A moment hierarchy for spins 1/2 on a polyhedron of 4 triangles, 6 quadrilaterals and 6 pentagons

All 19 sites have spin s = 1/2. H = Σ J Sᵢ·Sⱼ over 33 bonds:
J = 1 on the path 1–2–…–19, 1–7, 1–16, 2–17, 3–6, 3–7, 4–18, 5–11, 6–9, 8–15, 10–12, 10–15, 11–18, 13–19, 14–16, 17–19
It has 524,288 states and 6 site symmetries. Enclose its ground-state energy E₀.

Bounds are rounded outwards (lower ones down, upper ones up). Gaps and percentages come from the printed bounds.

Luttinger–Tisza. As a matrix, J + diag(μ) ⪰ 0 for μ = 2.76 on {1,2,4,5,8,9}, 2.72 on {3,6,7}, 2.57 on {10,11,15,16,17,18}, 1.84 on {12,14,19} and 2.19 on {13}. Then H + ½Σ μSᵢ² is a sum of squares, and E₀ ≥ −½Σ μ s(s+1) = −½(6×2.76×0.75 + 3×2.72×0.75 + 6×2.57×0.75 + 3×1.84×0.75 + 2.19×0.75) ≥ −17.9438. With s² instead, unentangled states have ⟨H⟩ ≥ −5.9813.

Or split H into solvable pieces and their symmetry images, and add up the minima. S(A) sums the spins on the sites A:
  0.5 S₃·S(2,4,6,7) ≥ −0.5×(1/2)×(2 + 1) = −0.75; likewise S₆·S(3,5,7,9) and S₇·S(1,3,6,8)
  0.5 S₁·S(2,7,16) ≥ −0.5×(1/2)×(3/2 + 1) = −0.625 [6 images]
  S₁₃·S(12,14,19) ≥ −(1/2)×(3/2 + 1) = −1.25
  0.5 S₁₀·S(9,15) ≥ −0.5×(1/2)×(1 + 1) = −0.5; likewise S₁₁·S(5,18), S₁₅·S(8,10), S₁₆·S(1,17), S₁₇·S(2,16) and S₁₈·S(4,11)
  0.5 S(10,11,12)² ≥ 0.5×(1/2)×(3/2) = 0.375; likewise S(14,15,16)² and S(17,18,19)²
Pairs in several pieces get their full J: 2×0.5 = 1 on 1–2, 1–7, 1–16, 3–6, 10–15 (and pairs equivalent by symmetry). Subtract the squares' s(s+1) terms, 4.5×0.75 = 3.375. So E₀ ≥ −3×0.75 − 6×0.625 − 1.25 − 6×0.5 + 3×0.375 − 3.375 = −12.5. Luttinger–Tisza's optimum would make 0.5 S₁·S(2,7,16) ≈ −1.03, below its minimum.

Singlets on 2–17, 3–7, 4–18, 5–11, 6–9, 8–15, 10–12, 13–19, 14–16 give E₀ ≤ −9×0.75 = −6.75.

Matrix-product states of spin 1/2 keeping 10, 30, 100 and 252 multiplets (4 s) certify E₀ ≤ −9.5354, −9.7406, −9.7794 and −9.7798. From below, minimize ⟨H⟩ over moments that obey ⟨O†O⟩ ≥ 0 for O in a growing span of operators, and two commutator conditions that any ground state meets. Quadratics are Sᵢ·Sⱼ, Sᵢ×Sⱼ and the symmetric traceless tensors SᵢᵃSⱼᵇ. Gaps are relative to the best trial energy, −9.7798:
  the identity and the 19 spins, which is Luttinger–Tisza with the best μ (34 moments, <0.1 s): E₀ ≥ −17.9300, gap 83%
  + quadratics on the 33 bonds (276 moments, 0.1 s): E₀ ≥ −10.9987, gap 12%
  + quadratics on 93 pairs within distance 2 (1437 moments, 2 s): E₀ ≥ −10.7328, gap 9.7%
  + ⟨[H, Sᵢ·Sⱼ×Sₖ]⟩ = 0 on connected sites (1437 moments, 2 s): E₀ ≥ −10.7196, gap 9.6%
  + ⟨[O†, [H, O]]⟩ ≥ 0 on bonds (1437 moments, 2 s): E₀ ≥ −10.5734, gap 8.1%
So −0.55650 ≤ E₀/19 ≤ −0.51472. Entanglement gains at least −5.9813 + 9.7798 = 3.7985, and the enclosure's width, 0.7936, is 21% of that.

The quadratics gain 7.1972 in reaching −10.7328. That bound falls to −10.8401 (1% of the gain lost) without Sᵢ·Sⱼ, falls to −10.9795 (3% of the gain lost) without Sᵢ×Sⱼ and falls to −10.7451 (under 1% of the gain lost) without the tensors.

Uncertified mean ⟨Sᵢ·Sⱼ⟩ in the last relaxation (trial state in brackets), for 48 of the 171 pairs:
  distance 1: −0.411 (−0.385) on 3 pairs like 1–2, −0.363 (−0.319) on 6 pairs like 1–7, −0.386 (−0.396) on 6 pairs like 1–16, −0.215 (−0.194) on 3 pairs like 3–6, −0.083 (−0.032) on 3 pairs like 10–11, −0.270 (−0.231) on 6 pairs like 10–12, −0.405 (−0.420) on 3 pairs like 10–15
  distance 2: 0.170 (0.155) on 6 pairs like 1–3
  distance 3: −0.055 (−0.053) on 6 pairs like 1–4
  distance 4: 0.015 (−0.015) on 6 pairs like 1–11
The pieces' gap of 28% arises as the trial state's unrounded correlations give 0.5 S₃·S(2,4,6,7) ≈ −0.51 against −0.75, 0.5 S₁·S(2,7,16) ≈ −0.55 against −0.625, S₁₃·S(12,14,19) ≈ −1.01 against −1.25, 0.5 S₁₀·S(9,15) ≈ −0.41 against −0.5 and 0.5 S(10,11,12)² ≈ 0.63 against 0.375.

With ⟨H⟩ at most the trial energy, quadratics and commutators certify that in any ground state ⟨Sᵢ·Sⱼ⟩, averaged over the 3 pairs like 10–11, is in [−0.515, 0.21], which leaves its sign open. Likewise S(S+1) ≤ 8.1, so the total spin is at most 3/2.